Ground state of 7 logarithmic charges on the interval (0, 1) beside 2 fixed charges

7 classical unit charges move on the interval (0, 1), with the pair energy −ln|x − x′|. Each also has the energy U(x) = −3 ln|x| − 3 ln|x − 1|, from a charge 3 fixed at 0 and a charge 3 fixed at 1. Find the lowest energy E₀, and how close small clusters come to it from below.

Bounds are rounded outwards (lower ones down, upper ones up). Gaps come from the printed bounds.

With the order fixed, every term is convex, so the energy lies above its tangent plane and a stationary point is that sector's minimum. Following Stieltjes, let y = Π(x − x_i). The force on x_i from the other mobile charges is y″/(2y′), and must equal U′ = −3/x − 3/(x − 1). So (x² − x)y″ + (12x − 6)y′ vanishes at all 7 zeros of y, and is a multiple of y. The leading power fixes the factor as 126.

The operator acts as x ↦ 12x − 6, x² ↦ 26x² − 14x, x³ ↦ 42x³ − 24x², x⁴ ↦ 60x⁴ − 36x³, x⁵ ↦ 80x⁵ − 50x⁴, x⁶ ↦ 102x⁶ − 66x⁵, x⁷ ↦ 126x⁷ − 84x⁶. Matching powers from the top, each coefficient is the one before times −7/2, −33/23, −25/33, −3/7, −6/25, −7/57, −1/21, so y is proportional to the shifted Jacobi polynomial 874x⁷ − 3059x⁶ + 4389x⁵ − 3325x⁴ + 1425x³ − 342x² + 42x − 2, with zeros at 0.125, 0.237, 0.364, 0.5, 0.636, 0.763, 0.875.

The energy needs only symmetric functions. The discriminant Π(x_i − x_j)² is 2⁻⁸·5⁵·19⁻⁷·23⁻¹¹, while |y(0)| = 19⁻¹·23⁻¹ and |y(1)| = 19⁻¹·23⁻¹. So
E₀ = 4 ln 2 − 2.5 ln 5 + 9.5 ln 19 + 11.5 ln 23,
which lies between 62.779347 and 62.779348.

Cluster bounds, for comparison. Averaging over all subsets of m charges, E is 42/(m(m − 1)) times the mean energy of a subset in the weaker field tU, with t = (m − 1)/6. The same equation gives a subset's minimum. The last column is the gap per pair, relative to the unit coupling.
m | t | polynomial | best positions | minimum | factor | lower bound | gap
2 | 1/6 | 6x² − 6x + 1 | 0.211, 0.789 | 2.34107 | 21 | 49.162 | 65%
3 | 1/3 | 14x³ − 21x² + 9x − 1 | 0.173, 0.5, 0.827 | 7.93536 | 7 | 55.547 | 34%
4 | 1/2 | 33x⁴ − 66x³ + 45x² − 12x + 1 | 0.153, 0.375, 0.625, 0.847 | 16.74588 | 7/2 | 58.610 | 20%
5 | 2/3 | 78x⁵ − 195x⁴ + 182x³ − 78x² + 15x − 1 | 0.14, 0.307, 0.5, 0.693, 0.86 | 28.80902 | 21/10 | 60.498 | 11%
6 | 5/6 | 1292x⁶ − 3876x⁵ + 4590x⁴ − 2720x³ + 840x² − 126x + 7 | 0.131, 0.266, 0.42, 0.58, 0.734, 0.869 | 44.14819 | 7/5 | 61.807 | 4.6%